Ising model on the body-centred tetragonal lattice, with J₁, J₂, J₃ and h

The infinite body-centred tetragonal lattice consists of the integer points (x, y, z) with all three coordinates even or all odd, with metric R² = x² + y² + 3z². Each site has a spin σ = ±1, and H = Σ J σᵢσⱼ − Σ h σᵢ, counting each pair once, with couplings labelled by symmetry class.

class | R² | example | pairs per site
1 | 4 | (0,0,0) to (2,0,0) | 2
2 | 5 | (0,0,0) to (1,1,1) | 4
3 | 8 | (0,0,0) to (2,2,0) | 2

Bound the ground-state energy per site, E₀, for (J₁, J₂, J₃, h) = (2, 1, −1, 9), (3, −2, 2, 4), (4, 1, 1, 25), (8, 3, 4, 9), (3, −2, 1, 2) and (3, 1, 1, 10).

With spatial averages M = ⟨σ⟩ and C = ⟨σᵢσⱼ⟩, the energy per site is E = 2J₁C₁ + 4J₂C₂ + 2J₃C₃ − hM. An inequality that holds in every state of a small cluster can be averaged over all the cluster's symmetry images. That makes it a linear constraint on these moments in any configuration, periodic or not. Below, a, b, c, … are the values on a cluster's sites, in order, and brackets give the classes of their pairs. Each step adds a constraint that the last optimum violates, and minimizes E again. The steps were picked from a wider search, with the final certificate known.

For (2, 1, −1, 9), E = −9M + 4C₁ + 4C₂ − 2C₃. Term by term, E ≥ −19 at the moments (M, C₁, C₂, C₃) = (1, −1, −1, 1).
On the pair a (0,0,0), b (1,1,1) [in class 2], L₁ = ⟨(1−a)(1−b)⟩ = 1 − 2M + C₂ ≥ 0. It was −2 at the last optimum; now linear programming gives E ≥ −11 at (1, −1, 1, 1).
On (0,0,0), (2,0,0) [in class 1], L₂ = ⟨(1−a)(1−b)⟩ = 1 − 2M + C₁ ≥ 0. It was −2; now E ≥ −10 at (0, −1, −1, 1).
On the triangle a (0,0,0), b (2,0,0), c (1,1,1) [ab in class 1; ac, bc in 2], ⟨(a+b+c)²⟩ = 3 + 2C₁ + 4C₂ ≥ 1, as the sum is odd, so L₃ = 1 + C₁ + 2C₂ ≥ 0. It was −2; now E ≥ −23/3 at (1/3, −1/3, −1/3, 1).
On the tetrahedron a (0,0,0), b (2,0,0), c (1,−1,1), d (1,1,1) [ab, cd in 1; ac, ad, bc, bd in 2], ⟨(a+b+c+d−1)²⟩ = 5 − 8M + 4C₁ + 8C₂ ≥ 1, so L₄ = 1 − 2M + C₁ + 2C₂ ≥ 0. It was −2/3; now E ≥ −13/2 at (1/2, 0, 0, 1).
The certificate is E + 13/2 = (1/2)L₁ + (9/4)L₂ + (7/4)L₄ + 2(1 − C₃), in which no term is negative. From above, a search of periodic cells suggests σ = −1 only where x + y + z ≡ 0 mod 4 (4-site cell). Per cell 4 of 8, 8 of 16 and 0 of 8 pairs are antiparallel, which matches the optimum, so E₀ = −13/2.
Relative to the ordering energy (a uniformly random configuration’s energy minus this one’s), 13/2, the gap went 192%, 69%, 54%, 18%, 0, and dropping one constraint reopens it to 7.7% (L₁), 69% (L₂) or 18% (L₄). For general couplings the multipliers are (h − 4J₁)/2 on L₁, (4J₁ − 8J₂ + h)/4 on L₂, (4J₁ + 8J₂ − h)/4 on L₄ and −2J₃ on (1 − C₃). Varying J₃ alone, the proof holds for J₃ ≤ 0. Above 0 the structure is beaten by σ = −1 only where 3x − y ≡ 0 mod 8 (4-site cell), with moments (1/2, 0, 0, 1/2).

For (3, −2, 2, 4), E = −4M + 6C₁ − 8C₂ + 4C₃. With L₁ to L₄, E ≥ −18 at (0, −1, 1, −1).
On the sites of L₃, (a+b−c)² ≥ 1 gives L₅ = 1 + C₁ − 2C₂ ≥ 0. It was −2; now E ≥ −10 at (1, 1, 1, −1).
On (0,0,0), (2,2,0) [in class 3], L₆ = ⟨(1−a)(1−b)⟩ = 1 − 2M + C₃ ≥ 0. It was −2, but (0, −1, 0, −1) still reaches −10.
On (0,0,0), (2,0,0), (0,2,0) [ab, ac in 1; bc in 3], (a+b+c)² ≥ 1 gives L₇ = 1 + 2C₁ + C₃ ≥ 0. It was −2; now E ≥ −8 at (0, 0, 1/2, −1).
On (0,0,0), (2,2,0), (1,1,1) [ac, bc in 2; ab in 3], (a+b−c)² ≥ 1 gives L₈ = 1 − 2C₂ + C₃ ≥ 0. It was −1; now E ≥ −22/3 at (1/3, −1/3, 1/3, −1/3).
On the tetrahedron a (0,0,0), b (2,0,0), c (0,2,0), d (1,1,1) [ab, ac in 1; ad, bd, cd in 2; bc in 3], ⟨(a+b+c−d−1)²⟩ = 5 − 4M + 4C₁ − 6C₂ + 2C₃ ≥ 1, so L₉ = 2 − 2M + 2C₁ − 3C₂ + C₃ ≥ 0. It was −2/3; now E ≥ −6 at (1/5, −1/5, 1/5, −3/5).
On the square a (0,0,0), b (2,0,0), c (0,2,0), d (2,2,0) [ab, ac, bd, cd in 1; ad, bc in 3], ⟨(a+b+c+d−1)²⟩ = 5 − 8M + 8C₁ + 4C₃ ≥ 1, so L₁₀ = 1 − 2M + 2C₁ + C₃ ≥ 0. It was −2/5, but (0, −1/3, 1/3, −1/3) still reaches −6.
On a (0,0,0), b (2,0,0), c (0,2,0), d (2,2,0), e (1,1,1) [ab, ac, bd, cd in 1; ae, be, ce, de in 2; ad, bc in 3], ⟨(a+b+c+d−e)²⟩ = 5 + 8C₁ − 8C₂ + 4C₃ ≥ 1, so L₁₁ = 1 + 2C₁ − 2C₂ + C₃ ≥ 0. It was −2/3; now E ≥ −16/3 at (1/3, 0, 1/3, −1/3).
The certificate is E + 16/3 = (2/3)L₆ + (1/3)L₈ + (4/3)L₉ + (5/3)L₁₁. Take σ = −1 only where 5x − y ≡ 0, 2, 6, 20 mod 24 (12-site cell). Per cell 12 of 24, 16 of 48 and 16 of 24 pairs are antiparallel, which matches the optimum, so E₀ = −16/3.
Relative to the ordering energy, 16/3, the gap went 238%, 88%, 88%, 50%, 38%, 13%, 13%, 0, and dropping one constraint reopens it to 13% (L₈), 13% (L₉) or 13% (L₁₁). Dropping just L₆ costs nothing. The simpler choice of σ = −1 only where x − y ≡ 0 mod 3 (3-site cell) has moments (1/3, −1/3, 1/3, 1/3), so the certificate's nonzero terms are L₆ = 2/3 and L₈ = 2/3, and it lies (2/3)·(2/3) + (1/3)·(2/3) = 2/3 above the lower bound.

For (4, 1, 1, 25), E = −25M + 8C₁ + 4C₂ + 2C₃. With L₁ to L₁₁, E ≥ −25/2 at (1/2, 0, 0, 0).
On the sites of L₁₁, ⟨(a+b+c+d+e−2)²⟩ = 9 − 20M + 8C₁ + 8C₂ + 4C₃ ≥ 1, so L₁₂ = 2 − 5M + 2C₁ + 2C₂ + C₃ ≥ 0. It was −1/2; now E ≥ −61/5 at (3/5, 1/5, 1/5, 1/5).
The certificate is E + 61/5 = (14/5)L₁ + (34/5)L₂ + (7/5)L₆ + (3/5)L₁₂. Take σ = −1 only where 2x + y ≡ 0 mod 5 (5-site cell). Per cell 4 of 10, 8 of 20 and 4 of 10 pairs are antiparallel, which matches the optimum, so E₀ = −61/5.
Relative to the ordering energy, 61/5, the gap went 2.5%, 0, and dropping one constraint reopens it to 23% (L₁), 25% (L₂), 6.6% (L₆) or 2.5% (L₁₂). For general couplings the multipliers are (4J₂ + 2h − 8J₁ − 8J₃)/5 on L₁, (2J₁ − 16J₂ − 8J₃ + 2h)/5 on L₂, (6J₃ + h − 4J₁ − 8J₂)/5 on L₆ and (4J₁ + 8J₂ + 4J₃ − h)/5 on L₁₂. Varying h alone, the proof holds for 18 ≤ h ≤ 28. Below 18 the structure is beaten by σ = −1 only where x + y + z ≡ 0 mod 3 (3-site cell), with moments (1/3, −1/3, 0, 1/3). Above 28 it is beaten by σ = +1 everywhere, with moments (1, 1, 1, 1).

For (8, 3, 4, 9), E = −9M + 16C₁ + 12C₂ + 8C₃. With L₁ to L₁₂, E ≥ −14 at (0, 0, −1/2, −1).
On the sites of L₈, (a+b+c)² ≥ 1 gives L₁₃ = 1 + 2C₂ + C₃ ≥ 0. It was −1; now E ≥ −12 at (0, −1/3, −1/3, −1/3).
On the sites of L₁₁, ⟨(a+b+c+d+e)²⟩ = 5 + 8C₁ + 8C₂ + 4C₃ ≥ 1, so L₁₄ = 1 + 2C₁ + 2C₂ + C₃ ≥ 0. It was −2/3; now E ≥ −9 at (1/5, −1/5, −1/5, −1/5).
The certificate is E + 9 = 2L₁₀ + L₁₂ + 5L₁₄. Take σ = −1 only where 2x + y ≡ 0, 2 mod 5 (5-site cell). Per cell 6 of 10, 12 of 20 and 6 of 10 pairs are antiparallel, which matches the optimum, so E₀ = −9.
Relative to the ordering energy, 9, the gap went 56%, 33%, 0, and dropping one constraint reopens it to 8.9% (L₁₀), 2.8% (L₁₂) or 33% (L₁₄). The simpler choice of σ = −1 only where x − z ≡ 0 mod 4 (2-site cell) has moments (0, 0, 0, −1), so the certificate's nonzero term is L₁₂ = 1, and it lies 1 above the lower bound.

For (3, −2, 1, 2), E = −2M + 6C₁ − 8C₂ + 2C₃. With L₁ to L₁₄, E ≥ −14/3 at (1/3, −1/3, 1/3, 1/3).
The certificate is E + 14/3 = (1/3)L₂ + (5/3)L₅ + (2/3)L₉ + (4/3)L₁₁. Take σ = −1 only where x − y ≡ 0 mod 3 (3-site cell). Per cell 4 of 6, 4 of 12 and 2 of 6 pairs are antiparallel, which matches the optimum, so E₀ = −14/3.
Relative to the ordering energy, 14/3, dropping one constraint reopens the gap to 29% (L₅), 7.1% (L₉) or 14% (L₁₁). Dropping just L₂ costs nothing. As C₂ = 1/3 + (1/3)L₂ − (1/3)L₅ − (1/3)L₉ + (1/3)L₁₁, any configuration within ε of E₀ has 1/3 − (1/2)ε ≤ C₂ ≤ 1/3 + ε.

For (3, 1, 1, 10), E = −10M + 6C₁ + 4C₂ + 2C₃. With L₁ to L₁₄, E ≥ −14/3 at (1/3, −1/3, 0, 1/3).
The certificate is E + 14/3 = (2/3)L₂ + (4/3)L₄ + (4/3)L₁₀ + (2/3)L₁₂. Take σ = −1 only where x + y + z ≡ 0 mod 3 (3-site cell). Per cell 4 of 6, 6 of 12 and 2 of 6 pairs are antiparallel, which matches the optimum, so E₀ = −14/3.
Relative to the ordering energy, 14/3, dropping one constraint reopens the gap to 7.1% (L₂), 11% (L₄), 11% (L₁₀) or 7.1% (L₁₂). As C₃ = 1/3 − (4/3)L₂ − (2/3)L₄ + (1/3)L₁₀ + (2/3)L₁₂, any configuration within ε of E₀ has 1/3 − 2ε ≤ C₃ ≤ 1/3 + ε.

The searches whose results were kept took 0.6 s.